Eu¹⁵⁺ with a weaker or stronger exclusion principle

Eu¹⁵⁺ (cadmium-like europium) has 48 electrons and a fixed nucleus, with H = Σᵢ(−½∇ᵢ² − 63/rᵢ) + W (continuum, nonrelativistic, atomic units), where W sums 1/rᵢⱼ over 1128 pairs. Suppose that the electrons were fermions with g spin states: g = 2 is the real case, and g = 48 has the same lowest energy as bosons. Bound the lowest energy E(g) for g = 1, 2, 5, 8, 12 and 48.

Bounds on energies and on their ratios are rounded outwards (lower ones down, upper ones up). Gaps and percentages come from the printed numbers.

Without W, shell n holds gn² particles at −1984.5/n²:

g | shell populations | Σ 1/(2n²) | E(g) ≥
1 | 1, 4, 9, 16, 18 | 59/25 | −9367
2 | 2, 8, 18, 20 | 29/8 | −14388
5 | 5, 20, 23 | 113/18 | −24917
8 | 8, 32, 8 | 76/9 | −33516
12 | 12, 36 | 21/2 | −41675
48 | 48 | 24 | −95256

Smearing the 48 electrons to Gaussians of width s lowers their repulsion, and their difference from a screening charge (charges q shaped like exp(−r²/a²)) has a positive Coulomb energy. Dropping that square gives Onsager's inequality W ≥ Σᵢu(rᵢ) − D, with u(r) = maxₛ[Σq erf(r/√(a² + s²))/r − 1/(√(2π)s)] and D = ΣΣqq′/√(π(a² + a′²)). That leaves independent electrons, whose lowest levels we add up. This holds for every g, with g(2l + 1) places in each level of −½∇² − 63/r + u.

For g = 1, (q, a) = (2, 0.04), (6.8, 0.12), (16.8, 0.31), (22, 0.82) gives D ≤ 2162.62 and, per electron, the lower bounds 1s −1804.12, 2s −344.69, 2p³ −338.51, 3s −104.00, 3p³ −100.40, 3d⁵ −93.24, 4s −37.46, 4p³ −35.55, 4d⁵ −31.80, 4f⁷ −26.47, 5s −15.90, 5p³ −14.96, 5d⁵ −13.17, 5f⁷ −10.74, 6s −8.41, 6p −7.96, so E(1) ≥ −4742.32 − 2162.62 ≥ −6905. Hartree–Fock for 1s 2s 2p³ 3s 3p³ 3d⁵ 4s 4p³ 4d⁵ 4f⁷ 5s 5p³ 5d⁵ 5f⁷ 6s 6p gives E(1) ≤ −6807.

For g = 2, (q, a) = (1.7, 0.023), (6.1, 0.068), (16.5, 0.18), (23.6, 0.51) gives D ≤ 3452.01 (the unrounded sum of self-energies near 50.1, 218, 603, 436 and cross terms near 163, 174, 88.7, 590, 316, 812) and, per electron, the lower bounds 1s² −1705.14, 2s² −284.18, 2p⁶ −271.96, 3s² −73.15, 3p⁶ −67.54, 3d¹⁰ −56.80, 4s² −24.09, 4p⁶ −21.81, 4d¹⁰ −17.65, 4f² −12.41, so E(2) ≥ −7110.30 − 3452.01 ≥ −10563. Hartree–Fock for [Kr] 4d¹⁰ 4f² gives E(2) ≤ −10355.

For g = 5, (q, a) = (2.6, 0.016), (4.1, 0.04), (16, 0.087), (25, 0.29) gives D ≤ 6091.15 and, per electron, the lower bounds 1s⁵ −1518.96, 2s⁵ −199.83, 2p¹⁵ −176.01, 3s⁵ −44.02, 3p¹⁵ −36.91, 3d³ −25.28, so E(5) ≥ −12083.69 − 6091.15 ≥ −18175. Hartree–Fock for 1s⁵ 2s⁵ 2p¹⁵ 3s⁵ 3p¹⁵ 3d³ gives E(5) ≤ −17705.

For g = 8, (q, a) = (3.4, 0.014), (5.4, 0.033), (27.1, 0.096), (11.9, 0.29) gives D ≤ 8801.85 and, per electron, the lower bounds 1s⁸ −1372.96, 2s⁸ −142.84, 2p²⁴ −112.59, 3s⁸ −33.18, so E(8) ≥ −15094.00 − 8801.85 ≥ −23896. Hartree–Fock for 1s⁸ 2s⁸ 2p²⁴ 3s⁸ gives E(8) ≤ −23184.

For g = 12, (q, a) = (3.2, 0.012), (7.6, 0.025), (21.3, 0.089), (15.8, 0.16) gives D ≤ 11006.56 and, per electron, the lower bounds 1s¹² −1259.38, 2s¹² −113.27, 2p²⁴ −81.25, so E(12) ≥ −18421.80 − 11006.56 ≥ −29429. Hartree–Fock for 1s¹² 2s¹² 2p²⁴ gives E(12) ≤ −28493.

For g = 48, (q, a) = (5.2, 0.01), (24.2, 0.022), (18.4, 0.045) gives D ≤ 32948.76 (the unrounded sum of self-energies near 1079, 10620, 3001 and cross terms near 5876, 2342, 10031) and, per electron, the lower bounds 1s⁴⁸ −556.32, so E(48) ≥ −26703.36 − 32948.76 ≥ −59653. Hartree–Fock for 1s⁴⁸ gives E(48) ≤ −56788. By hand, 48 copies of exp(−ζr) with ζ = 63 − 5 × 47/16 = 48.3125 give −48ζ²/2 ≤ −56018.

Each gap, split by evaluating the steps in the determinant, against its exchange and self-interaction energy X (uncertified):

g | gap | gap/upper bound's size | smearing loss | dropped square | the rest | X | gap/X
1 | 98 | 1.4% | 36 | 61 | 1 | 174 | 0.56
2 | 208 | 2.0% | 91 | 115 | 2 | 220 | 0.95
5 | 470 | 2.7% | 210 | 254 | 6 | 297 | 1.6
8 | 712 | 3.1% | 310 | 395 | 7 | 357 | 2.0
12 | 936 | 3.3% | 402 | 525 | 9 | 406 | 2.3
48 | 2865 | 5.0% | 1125 | 1711 | 29 | 690 | 4.2

Thomas–Fermi theory would make E proportional to g^(2/3), which ratios of the bounds can test.

g | (g/2)^(2/3) | E(g)/E(2), certified | that scaling is
1 | 0.630 | 0.644 to 0.667 | too small
5 | 1.842 | 1.676 to 1.756 | too large
8 | 2.520 | 2.194 to 2.308 | too large
12 | 3.302 | 2.697 to 2.843 | too large
48 | 8.320 | 5.376 to 5.761 | too large

So the exclusion principle costs Eu¹⁵⁺ between 46225 and 49298 hartree.